Delsarte–Yudin and Cohn–Woo three-point bounds for 35 particles on the sphere S¹⁵ with the logarithmic repulsion −ln r

N = 35 classical particles lie on the unit sphere in ℝ¹⁶, and r is the chord between two. The energy E sums −ln r over all 595 pairs, and E₀ is its minimum.

Bounds are rounded outwards (lower ones down, upper ones up). The percentages that pairs and triples leave or close come from the printed bounds.

With t = x·y = 1 − r²/2, a pair has f(t) = −½ ln(2 − 2t). The zonal polynomials of S¹⁵ are P₁ = t, P₂ = (16t² − 1)/15, P₃ = (6t³ − t)/5, P₄ = (120t⁴ − 36t² + 1)/85, … By the addition theorem, each structure factor S_k = 1 + (2/35) Σ_pairs P_k(t) is a sum of squares. For h = Σ c_k P_k,
E = 612.5 c₀ − 17.5 h(1) + Σ_pairs (f − h) + 17.5 Σ_(k≥1) c_k S_k,
so E₀ ≥ 612.5 c₀ − 17.5 h(1) if h ≤ f and c₁, c₂, … ≥ 0.

Where should h touch f? The uniform moments are ⟨t^j⟩ = 0, 1/16, 0, 1/96, … If S₁ to S_m vanished, a particle's 34 partners would have Σ t^j = 35⟨t^j⟩ − 1 = −1, 19/16, −1, −61/96, … up to j = m. Rule m, the Gauss or Radau quadrature for these sums, puts w partners at each root t of a polynomial. As f's derivatives are nonnegative, its Hermite interpolant there is an h ≤ f. Each has c_k ≥ 0, and proves E₀ ≥ 17.5 Σ w f. The last column is the rule's own 1 + Σ w P_(m+1)(t), which no real configuration can make negative. All entries are calculated from the unrounded t and w.
m | polynomial | t (w) | f(t) | lower bound | S_(m+1)
1 | 34t + 1 | −1/34 (34) | −0.3611 | −214.84 | −1.2
2 | (t + 1)(176t − 1) | −1 (1.19), 0.006 (32.81) | −0.6931, −0.3437 | −211.772 | −0.22
3 | 96t² + 80t − 1 | −0.846 (1.65), 0.012 (32.35) | −0.6530, −0.3404 | −211.571 | 2.1
At m = 4, the rule has a root outside (−1, 1). Rule 3 has S₅ = 0.49, S₆ = 1.3, S₇ = 0.73, S₈ = 1.2, S₉ = 0.91, and nothing negative up to k = 16, so by duality those degrees add nothing.

For an explicit h of degree 3, round the nodes to −0.8, −0.8, 0, 0 (doubled where h is tangent). Calculated unrounded and shown to 6 decimals, f's divided differences are
order 0: −0.640467, −0.640467, −0.346574, −0.346574
order 1: 0.277778, 0.367367, 0.5
order 2: 0.111986, 0.165792
order 3: 0.067257
h = −0.640467 + 0.277778(t + 0.8) + 0.111986(t + 0.8)² + 0.067257(t + 0.8)²t
= −0.346574 + 0.5t + 0.219597t² + 0.067257t³
= −0.332849 + 0.511209 P₁ + 0.205872 P₂ + 0.056047 P₃.
Here f − h = (t + 0.8)²t² f⁽⁴⁾(ξ)/24 ≥ 0, h(1) = 0.44028 and E₀ ≥ −211.58.

Could real particles follow rule 3? Call its shells A, B. The polynomials ℓ_a = Σ ℓ_ak P_k that are 1 on shell a and 0 on the others are 0.0144 − 1.1655 P₁, 0.9856 + 1.1655 P₁. Sums of their products would be uniform averages, so a pair in shell c, at t, would carry 35 Σ ℓ_ak ℓ_bk P_k(t)/n_k − ℓ_a(1)δ_bc − ℓ_b(1)δ_ac triangles with the other sides a and b, where n_k = 1, 16 counts harmonics. The table uses the unrounded t and ℓ.
ab on c | Gram determinant | count
AA on A | −2.355 | −0.203
AB on A | −0.413 | 0.857
BB on A | 0.284 | 31.489
AA on B | −0.413 | 0.044
AB on B | 0.284 | 1.61
BB on B | 1 | 29.736
The count is negative for AA on A. The count is positive, although a negative determinant forbids the triangle, for AB on A and AA on B. About one particle, each of its B partners would see others at azimuthal cosines −0.846 (×1.61), 0.012 (×29.736), so (from the unrounded values) their structure factors on S¹⁴ would start 0, 0, 0.03, 2.08, 0.52, 1.25.

For three distinct particles x, y, z let u = x·y, v = x·z, p = y·z − uv and q = (1 − u²)(1 − v²). The zonal polynomials of the azimuths about x become Q₀ = 1, Q₁ = p, Q₂ = (15p² − q)/14, Q₃ = (17p³ − 3pq)/14, Q₄ = (323p⁴ − 102p²q + 3q²)/224, Q₅ = (399p⁵ − 190p³q + 15pq²)/224, … Averaged over triples, M_k[i, j] = 33⟨u^i v^j Q_k⟩ + ⟨u^(i+j) (1 − u²)^k⟩ is positive semidefinite, by the same addition theorem, and the Gram determinant requires q ≥ p². A semidefinite program adds this up to total degree D, and interval arithmetic verifies its bound.
D | moments | nearest shells t (w) with w > 0.06, uncertified | lower bound | seconds
6 | 22 | −1 (0.4), −0.77 (1.3), 0.01 (32.3) | −211.538 | 0.3
8 | 40 | −1 (0.4), −0.86 (0.9), −0.16 (3.1), 0.02 (29.5), 0.43 (0.1) | −211.4745 | 0.5
10 | 66 | −1 (0.7), −0.8 (0.5), −0.3 (0.4), −0.01 (28.1), 0.14 (4.3) | −211.4605 | 0.96
12 | 101 | …, −0.97 (0.1), −0.73 (0.1), −0.07 (14.5), 0.06 (17.9), 0.24 (0.4) | −211.4556 | 5.0
14 | 146 | …, −0.8 (0.1), −0.22 (0.3), −0.06 (16.2), 0.07 (16.2), 0.29 (0.2) | −211.4544 | 9.2
16 | 203 | …, −0.79 (0.1), −0.26 (0.1), −0.07 (15.6), 0.06 (16.9), 0.28 (0.3) | −211.4542 | 11

The best of 1000 numerical descents has, numerically, 2 kinds of site (30 + 5). Its pairs lie at t = −1 (×15), −0.809 (×5), −1/14 (×210), 0 (×150), 1/14 (×210), 0.309 (×5), where f = −0.6931, −0.6430, −0.3811, −0.3466, −0.3095, −0.1618 (at the unrounded t). Its verified energy gives −211.4542 ≤ E₀ ≤ −211.4306. Random positions average −195.96, so the correlation energy (the amount that the upper bound saves) is 15.47. Pairs alone leave 0.91% of the correlation energy. Triples close 23.5% of that at D = 6, 68.7% at D = 8, 78.7% at D = 10, 82.2% at D = 12, 83.0% at D = 14 and 83.2% at D = 16, leaving 0.15%.

At D = 8 the gain over pairs (uncertified) falls to 58% without M₀, 29% without M₁ and 53% without M₂. It stays above 95% without any one of q ≥ p², M₃ and M₄. At D = 16, S₁ to S₅ are 0, 0.00093, 0.00068, 2.3, 0.053 in the relaxed optimum (where 0 means under 10⁻⁴) and 0, 0.0068, 0, 2.3, 0.077 in the trial. On the trial, the certificate's slack comes from M₂ (99%) and smaller terms (1%). No pair's slack can exceed the gap, so interval bounds on it show that a ground state has every r ≥ 0.33.